Euler–Rayleigh sums for a confined well in four dimensions

(a) A particle in four dimensions is kept in r < 1, with ∂ψ/∂n = −ψ at r = 1. It has H = p² − λv, with ħ = 1 and v = r². Enclose the coupling λ₁ above which it has a negative level. Also bound the next such coupling λ₂ with the same symmetry.
(b) Enclose the coupling λ₁ above which it has a negative level with angular momentum ℓ = 1. The rest is as in (a).
(c) Enclose the coupling λ₁ above which it has a negative level with angular momentum ℓ = 3. The rest is as in (a).

Bounds are rounded outwards (lower ones down, upper ones up). Gaps and percentages come from the rounded numbers as printed.

(a) The lowest state f is radial. Here ∇²f = f″ + 3f′/r, with weight r³. The wall sets f′(1) = −f(1). The regular solution of −∇²f = λvf is Σ(−λ)ᵏfₖ, with f₀ = 1, and each rⁿ in vfₖ puts rⁿ⁺²/((n + 2)(n + 4)) into fₖ₊₁. With cₖ = fₖ(1) + fₖ′(1), Σ(−λ)ᵏcₖ is entire of order ½ and equals Π(1 − λ/λⱼ). Newton's identities give sₖ = Σλⱼ⁻ᵏ, and sₖ^(−1/k) < λ₁ < sₖ₋₁/sₖ.

Order 1:
  f₁ = r⁴/24
  c₁ = 5/24
  s₁ = c₁ = 5/24
so λ₁ ≥ 4.8.

Order 2:
  f₂ = r⁸/1920
  c₂ = 3/640
  s₂ = c₁s₁ − 2c₂ = 25/576 − 3/320 = 49/1440
so λ₁ ≥ 5.421 and λ₁ ≤ 6.123.

Order 3:
  f₃ = r¹²/322560
  c₃ = 13/322560
  s₃ = c₁s₂ − c₂s₁ + 3c₃ = 49/6912 − 1/1024 + 13/107520 = 377/60480
so λ₁ ≥ 5.43363 and λ₁ ≤ 5.45889.

Order 4:
  f₄ = r¹⁶/92897280
  c₄ = 17/92897280
  s₄ = c₁s₃ − c₂s₂ + c₃s₁ − 4c₄ = 377/290304 − 49/307200 + 13/1548288 − 17/23224320 = 1189/1036800
so λ₁ ≥ 5.434108 and λ₁ ≤ 5.435541.

So 5.434108 ≤ λ₁ ≤ 5.435541, a gap of 0.026% of λ₁ itself. Numerically (uncertified) λ₁ ≈ 5.4341315. On the same scale the lower bounds 4.800000, 5.421000, 5.433630 and 5.434108 miss it by 12%, 0.24%, 0.0092% and 0.00043%, and the upper bounds 6.123000, 5.458890 and 5.435541 by 13%, 0.46% and 0.026%.

Removing the first term from s₂, which works best, gives λ₂ ≥ (49/1440 − 1/5.435541²)^(−1/2) ≥ 74.2, against about 84.8 (uncertified).

(b) Writing ψ = rYf(r), with Y a spherical harmonic, makes f a radial function in 6 dimensions, with ∇²f = f″ + 5f′/r and weight r⁵. The wall sets f′(1) = −2f(1). The regular solution of −∇²f = λvf is Σ(−λ)ᵏfₖ, with f₀ = 1, and each rⁿ in vfₖ puts rⁿ⁺²/((n + 2)(n + 6)) into fₖ₊₁. With cₖ = fₖ(1) + fₖ′(1)/2, Σ(−λ)ᵏcₖ is entire of order ½ and equals Π(1 − λ/λⱼ).

Order 1:
  f₁ = r⁴/32
  c₁ = 3/32
  s₁ = c₁ = 3/32
so λ₁ ≥ 10.66.

Order 2:
  f₂ = r⁸/3072
  c₂ = 5/3072
  s₂ = c₁s₁ − 2c₂ = 9/1024 − 5/1536 = 17/3072
so λ₁ ≥ 13.44 and λ₁ ≤ 16.95.

Order 3:
  f₃ = r¹²/589824
  c₃ = 7/589824
  s₃ = c₁s₂ − c₂s₁ + 3c₃ = 17/32768 − 5/32768 + 7/196608 = 79/196608
so λ₁ ≥ 13.5516 and λ₁ ≤ 13.7722.

Order 4:
  f₄ = r¹⁶/188743680
  c₄ = 1/20971520
  s₄ = c₁s₃ − c₂s₂ + c₃s₁ − 4c₄ = 79/2097152 − 85/9437184 + 7/6291456 − 1/5242880 = 349/11796480
so λ₁ ≥ 13.55912 and λ₁ ≤ 13.58167.

So 13.55912 ≤ λ₁ ≤ 13.58167, a gap of 0.17% of λ₁ itself. Numerically (uncertified) λ₁ ≈ 13.559831. On the same scale the lower bounds 10.66000, 13.44000, 13.55160 and 13.55912 miss it by 21%, 0.88%, 0.061% and 0.0052%, and the upper bounds 16.95000, 13.77220 and 13.58167 by 25%, 1.6% and 0.16%.

Removing the first term from s₂, which works best, gives λ₂ ≥ (17/3072 − 1/13.58167²)^(−1/2) ≥ 94.2, against about 113.7 (uncertified).

(c) Writing ψ = r³Yf(r), with Y a spherical harmonic, makes f a radial function in 10 dimensions, with ∇²f = f″ + 9f′/r and weight r⁹. The wall sets f′(1) = −4f(1). The regular solution of −∇²f = λvf is Σ(−λ)ᵏfₖ, with f₀ = 1, and each rⁿ in vfₖ puts rⁿ⁺²/((n + 2)(n + 10)) into fₖ₊₁. With cₖ = fₖ(1) + fₖ′(1)/4, Σ(−λ)ᵏcₖ is entire of order ½ and equals Π(1 − λ/λⱼ).

Order 1:
  f₁ = r⁴/48
  c₁ = 1/24
  s₁ = c₁ = 1/24
so λ₁ ≥ 24.

Order 2:
  f₂ = r⁸/6144
  c₂ = 1/2048
  s₂ = c₁s₁ − 2c₂ = 1/576 − 1/1024 = 7/9216
so λ₁ ≥ 36.2 and λ₁ ≤ 54.9.

Order 3:
  f₃ = r¹²/1474560
  c₃ = 1/368640
  s₃ = c₁s₂ − c₂s₁ + 3c₃ = 7/221184 − 1/49152 + 1/122880 = 43/2211840
so λ₁ ≥ 37.19 and λ₁ ≤ 39.07.

Order 4:
  f₄ = r¹⁶/566231040
  c₄ = 1/113246208
  s₄ = c₁s₃ − c₂s₂ + c₃s₁ − 4c₄ = 43/53084160 − 7/18874368 + 1/8847360 − 1/28311552 = 439/849346560
so λ₁ ≥ 37.295 and λ₁ ≤ 37.613.

So 37.295 ≤ λ₁ ≤ 37.613, a gap of 0.85% of λ₁ itself. Numerically (uncertified) λ₁ ≈ 37.3135. On the same scale the lower bounds 24.000, 36.200, 37.190 and 37.295 miss it by 36%, 3.0%, 0.33% and 0.050%, and the upper bounds 54.900, 39.070 and 37.613 by 47%, 4.7% and 0.80%.

Removing the first term from s₂, which works best, gives λ₂ ≥ (7/9216 − 1/37.613²)^(−1/2) ≥ 137.7, against about 179.9 (uncertified).